The mixture A₁₀B₃ in a one-dimensional trap, with contact forces

Ten bosons A of mass 4 and three bosons B of mass 3 move in ℝ, each with p²/2m + ½mx² (ħ = ω = 1). A pair at distance r has V = 0 for AA, V = −δ(r) for AB and V = 0.5δ(r) for BB. E is the ground-state energy.

Bounds, including those on the pairs' levels, are rounded outwards (lower ones down, upper ones up). The gap and percentages come from the printed numbers.

The total mass is 40 + 9 = 49. Post's identity makes H − 1/2 a sum of pair terms ½wp² + ½kr² + V, with k = mm′/49 and w = (m + m′)²/(49mm′). For gδ(r) the lowest level is η√(wk), where 2Γ(¾ − η/2)/Γ(¼ − η/2) = −γ and γ = g/(w³k)^¼.
pair | number | k | w | √(wk) | γ | η | level ≥
AA | 45 | 16/49 | 4/49 | 0.1633 | 0 | 0.5000 | 0.0816
AB | 30 | 12/49 | 1/12 | 0.142857 | −9.1651514 | −41.997025 | −5.9996
BB | 3 | 9/49 | 4/49 | 0.12245 | 5.001 | 1.29616 | 0.1587
So E ≥ 0.5 + 45 × 0.0816 − 30 × 5.9996 + 3 × 0.1587 = −175.3399.

The internal kinetic energy of A₁₀ and B₃ can be reshared, since any normalized mix of pᵢ − P/N, pⱼ − P′/N′ and two species' relative momentum is conjugate to r, with P and P′ their total momenta. A share s from N bosons of total mass M gives like pairs w = 4s/M, and n unlike pairs √w = Σ√(s(N − 1)²/Mn) + √((M + M′)²/49MM′n). A gives 0.002 (was 40/49) to AA and 0.998 (was 9/49) to AB; B gives 0.999 (was 40/49) to AB and 0.001 (was 9/49) to BB (40 ms to optimize).
pair | w, rounded down | √(wk) | γ | η | level ≥
AA | 0.002 × 1/10 ≥ 0.00020000 | 0.008081 | 0 | 0.5000 | 0.0040
AB | [√(0.998 × 27/400) + √(0.999 × 2/135) + √(49/10800)]² ≥ 0.20120 | 0.22198 | −4.73187 | −11.18417 | −2.4827
BB | 0.001 × 4/9 ≥ 0.00044444 | 0.009035 | 249.5 | 1.4955 | 0.0135
Now E ≥ 0.5 + 45 × 0.0040 − 30 × 2.4827 + 3 × 0.0135 = −73.7605.

From above take exp(−½Σar²), with a = 2.6 for AA, 6.5 for AB and 0.018 for BB. A pair has ⟨r²⟩ = (1/2)R and ⟨δ⟩ = 1/√(πR), where R is its resistance in a network of conductances a. Modes within A have stiffness 10 × 2.6 + 3 × 6.5 = 45.5 and within B have stiffness 10 × 6.5 + 3 × 0.018 = 65.054. Energies are rounded up.
pair | R | (1/4)a(1/m + 1/m′) | (1/4)kR | ⟨V⟩ | all such pairs
AA | 2/45.5 ≈ 0.04396 | 0.3250 | 0.0036 | 0 | 14.7870
AB | (9/10)/45.5 + (2/3)/65.054 + 1/195.0 ≈ 0.035156 | 0.9480 | 0.0022 | −3.0090 | −61.7640
BB | 2/65.054 ≈ 0.030744 | 0.0030 | 0.0015 | 1.6089 | 4.8402
With the centre of mass, E ≤ −41.6368.

So −73.7605 ≤ E ≤ −41.6368. The gap 32.1237 is 34% of the trial state's Σ|⟨V⟩| = 95.1, and resharing closed 76% of Post's. Gaussians of the unrounded widths overshoot the reshared levels by totals of 0.0332 for AA, 27.1996 for AB and 4.8015 for BB, leaving 0.0894 for the trial state's extra kinetic energy and rounding. Attraction wins, as E is below the free 6.5. Without the trap this state has internal energy −42.369 or less, so some of the atoms bind by themselves.

Changing only AB gives:
V for AB | A's share to AB | Post | reshared | upper
δ(r) | 0.53 | 10.573 | 11.033 | 20.856
−0.5δ(r) | 0.969 | −40.304 | −17.389 | −8.007
−2δ(r) | 0.999 | −715.349 | −297.351 | −178.728